Eight impenetrable particles of unequal masses

Point particles of masses 3, 4, 2, 4, 2, 6, 4 and 6 keep that order in a hard box of length 1. H = −Σ(1/mᵢ)∂ᵢ², and ψ vanishes at every contact, so this is a billiard in an 8-simplex. Bound its ground energy E, in units of π².

Bounds are rounded outwards (lower ones down, upper ones up). Percentages come from the printed bounds.

Equal masses m are free fermions with E = 204/m, and adding mass lowers E, so 34 ≤ E ≤ 102.

Let s₀, …, s₈ be the gaps. Their product φ is positive, and its local energy Hφ/φ, whose minimum is a lower bound (Barta), is 2/(3s₀s₁) + 1/(2s₁s₂) + 1/(s₂s₃) + 1/(2s₃s₄) + 1/(s₄s₅) + 1/(3s₅s₆) + 1/(2s₆s₇) + 1/(3s₇s₈). Apply AM–GM with the weights (8, 4, 8, 4, 8, 4, 5, 6)/47. The resulting monomial is least at s = (8, 12, 12, 12, 12, 12, 9, 11, 6)/94, so π²E ≥ 8×47³/(6⁶·8⁸·9⁹·11¹¹·12⁶⁰·16²⁴·20⁵·24¹²·36⁶)^(1/47), or E ≥ 36.60.

Dropping the kinetic energy of every (k + 1)-th particle turns it into a wall that may stand anywhere. A block between walls costs e/length², and by Hölder the blocks together cost at least (Σ∛e)³. Unequal blocks are triangles and tetrahedra, certified by finite elements. Their e and all cube roots are rounded down.

k | frozen particles | blocks' masses and e | cost
1 | 1, 3, 5, 7 | (4) 1/4; (4) 1/4; (6) 1/6; (6) 1/6 | (0.629 + 0.629 + 0.550 + 0.550)³ ≥ 13.11
1 | 2, 4, 6, 8 | (3) 1/3; (2) 1/2; (2) 1/2; (4) 1/4 | (0.693 + 0.793 + 0.793 + 0.629)³ ≥ 24.59
2 | 1, 4, 7 | (4, 2) 1.821; (2, 6) 1.555; (6) 1/6 | (1.221 + 1.158 + 0.550)³ ≥ 25.12
2 | 2, 5, 8 | (3) 1/3; (2, 4) 1.821; (6, 4) 1.031 | (0.693 + 1.221 + 1.010)³ ≥ 24.99
2 | 3, 6 | (3, 4) 1.450; (4, 2) 1.821; (4, 6) 1.031 | (1.131 + 1.221 + 1.010)³ ≥ 38.00
3 | 1, 5 | (4, 2, 4) 4.446; (6, 4, 6) 2.662 | (1.644 + 1.385)³ ≥ 27.79
3 | 2, 6 | (3) 1/3; (2, 4, 2) 5.861; (4, 6) 1.031 | (0.693 + 1.802 + 1.010)³ ≥ 43.05
3 | 3, 7 | (3, 4) 1.450; (4, 2, 6) 3.962; (6) 1/6 | (1.131 + 1.582 + 0.550)³ ≥ 34.74
3 | 4, 8 | (3, 4, 2) 5.043; (2, 6, 4) 4.173 | (1.714 + 1.609)³ ≥ 36.69

Each particle moves in k of its k + 1 rows, so E ≥ 13.11 + 24.59 ≥ 37.70, E ≥ (25.12 + 24.99 + 38.00)/2 ≥ 44.05 and E ≥ (27.79 + 43.05 + 34.74 + 36.69)/3 ≥ 47.42. From above, try Πsᵃ, with a power a for each gap.

gap | adjacent Σ1/m | a | Σ(1/m)/(2a − 1) | mean s
s₀ | 1/3 | 5/4 | 2/9 | 3.5/33.5 = 0.104
s₁ | 1/3 + 1/4 = 7/12 | 3/2 | 7/24 | 4/33.5 = 0.119
s₂ | 1/4 + 1/2 = 3/4 | 3/2 | 3/8 | 4/33.5 = 0.119
s₃ | 1/2 + 1/4 = 3/4 | 3/2 | 3/8 | 4/33.5 = 0.119
s₄ | 1/4 + 1/2 = 3/4 | 3/2 | 3/8 | 4/33.5 = 0.119
s₅ | 1/2 + 1/6 = 2/3 | 3/2 | 1/3 | 4/33.5 = 0.119
s₆ | 1/6 + 1/4 = 5/12 | 5/4 | 5/18 | 3.5/33.5 = 0.104
s₇ | 1/4 + 1/6 = 5/12 | 5/4 | 5/18 | 3.5/33.5 = 0.104
s₈ | 1/6 | 1 | 1/6 | 3/33.5 = 0.090

With Σ(2a + 1) = 33.5 and the fourth column's sum, Dirichlet's integral gives π²E ≤ 32.5×31.5×(97/36)/4. A polynomial factor improves on it:

degree | terms | E ≤ | excess over 47.42 | time
0 | 1 | 69.88 | 47% | 6 ms
1 | 9 | 68.91 | 45% | 6 ms
2 | 45 | 63.82 | 35% | 7 ms
3 | 165 | 62.30 | 31% | 30 ms

So 47.42 ≤ E ≤ 62.30, where the lower bound is that of k = 3. The last trial state has the mean gaps (0.096, 0.116, 0.127, 0.127, 0.127, 0.122, 0.104, 0.103, 0.078).